The one-dimensional soft-Coulomb model of [Be–H]⁺

Four electrons on a continuous line repel by w(r) = 1/√(r² + 1), in atomic units. Fixed nuclei of charges 4 and 1 at x = −0.75 and 0.75 attract each with v(x) = −4/√((x + 0.75)² + 1) − 1/√((x − 0.75)² + 1). E is the lowest singlet, and E′ the lowest triplet. Nuclear repulsion is not included.

Bounds, including those on v and orbital energies, are rounded outwards (lower ones down, upper ones up). Gaps come from the printed numbers.

Cutting the line at ±13 with Neumann conditions can only lower E, and v ≥ −0.398 outside. With one, two, three or four electrons out there, their repulsion dropped and the rest bounded as below, the energy is at least −8.301 − 0.398 = −8.699, −6.827 − 2 × 0.398 = −7.623, −3.812 − 3 × 0.398 = −5.006 or −4 × 0.398 = −1.592. So a lower bound for |x| < 13 holds on the whole line, up to −8.699.

At the nuclei, v(−0.75) = −4 − 1/√3.25 = −4.555 and v(0.75) = −4/√3.25 − 1 = −3.219. Inside the cuts, orbitals 1 to 4 have energies of at least −3.812, −2.650, −1.881, −1.355. Dropping w gives E ≥ −2 × 3.812 − 2 × 2.650 = −12.924.

A preliminary trial state gives E ≤ −9.19. Bazley's inequality w ≥ P[P(w + c)⁻¹P]⁻¹P − c holds for any projection P and shift c > 0. If P keeps the orbital products with energy under the cutoff −9.19 + 6c, all others stay at or above −9.19, and a finite matrix gives the bound. Projected singly, the pairs in the orbitals (1,1,2,2), even or odd under exchange, would trade means for harmonic means:
pair | number | ⟨w⟩ | 1/⟨1/(w + 0.1)⟩ − 0.1
(1,1) even | 1 | 0.811 | 0.771
(1,2) odd | 3 | 0.664 − 0.094 ≈ 0.570 | 0.531
(1,2) even | 1 | 0.664 + 0.094 ≈ 0.758 | 0.703
(2,2) even | 1 | 0.635 | 0.544
First order is about −12.924 + 0.811 + 3 × 0.570 + 0.758 + 0.635 ≈ −9.010. The cutoff −8.59 keeps 104 singlets and gives −9.216. The best trial state's main configurations in the first eight orbitals have these uncertified weights.
orbitals | energy | in that matrix's lowest state | in the best trial state
(1,1,2,2) | −2 × 3.812 − 2 × 2.650 = −12.924 | 0.8403 | 0.8353
(1,1,2,4) | −2 × 3.812 − 2.650 − 1.355 = −11.629 | 0.1182 | 0.1211
(1,2,2,3) | −3.812 − 2 × 2.650 − 1.881 = −10.993 | 0.0211 | 0.0223
(1,1,3,3) | −2 × 3.812 − 2 × 1.881 = −11.386 | 0.0136 | 0.0138
(1,1,2,3) | −2 × 3.812 − 2.650 − 1.881 = −12.155 | 0.0040 | 0.0040
(1,1,4,4) | −2 × 3.812 − 2 × 1.355 = −10.334 | 0.0011 | 0.0012
(1,2,3,4) | −3.812 − 2.650 − 1.881 − 1.355 = −9.698 | 0.0003 | 0.0004
all others | – | 0.0014 | 0.0019

Rayleigh–Ritz with walls at ±13 gives upper bounds, and gaps are relative to w's effect, 3.72.
c | cutoff | Neumann states | lower | upper | gap | time
0.1 | −8.59 | 104 | −9.216 | −9.197 | 0.51% | 90 ms
0.3 | −7.39 | 287 | −9.2057 | −9.1988 | 0.19% | 0.16 s
0.7 | −4.99 | 1523 | −9.2010 | −9.1994 | 0.043% | 1.5 s
So −9.2010 ≤ E ≤ −9.1994. Removing electrons in turn (the least spin is lowest, by Lieb–Mattis) leaves [Be–H]²⁺ in [−8.29942, −8.29844], costing 0.89998 to 0.90256, then [Be–H]³⁺ in [−6.82622, −6.82621], costing 1.47222 to 1.47321, then [Be–H]⁴⁺ in [−3.81193, −3.81192], costing 3.01428 to 3.01430.

The same method encloses the other state.
state | bound without w (inside the cuts) | main orbitals and weight | lower | upper | minus E
lowest triplet | −12.155 | (1,1,2,3), 75% | −8.8607 | −8.8576 | [0.3387, 0.3434]

Moving the two nuclei gives:
distance | nuclear repulsion | that plus E | E′ − E
0.5 | 4w(0.5) = 3.5777 | [−6.0357, −6.0320] | [0.3386, 0.3507]
1 | 4w(1) = 2.8284 | [−6.6117, −6.6083] | [0.3469, 0.3579]
1.5 | 4w(1.5) = 2.218801 | [−6.9822, −6.9805] | [0.3387, 0.3434]
2 | 4w(2) = 1.7889 | [−7.1582, −7.1519] | [0.2932, 0.3062]
3 | 4w(3) = 1.2649 | [−7.2142, −7.2084] | [0.1640, 0.1763]
The total falls at each step outwards.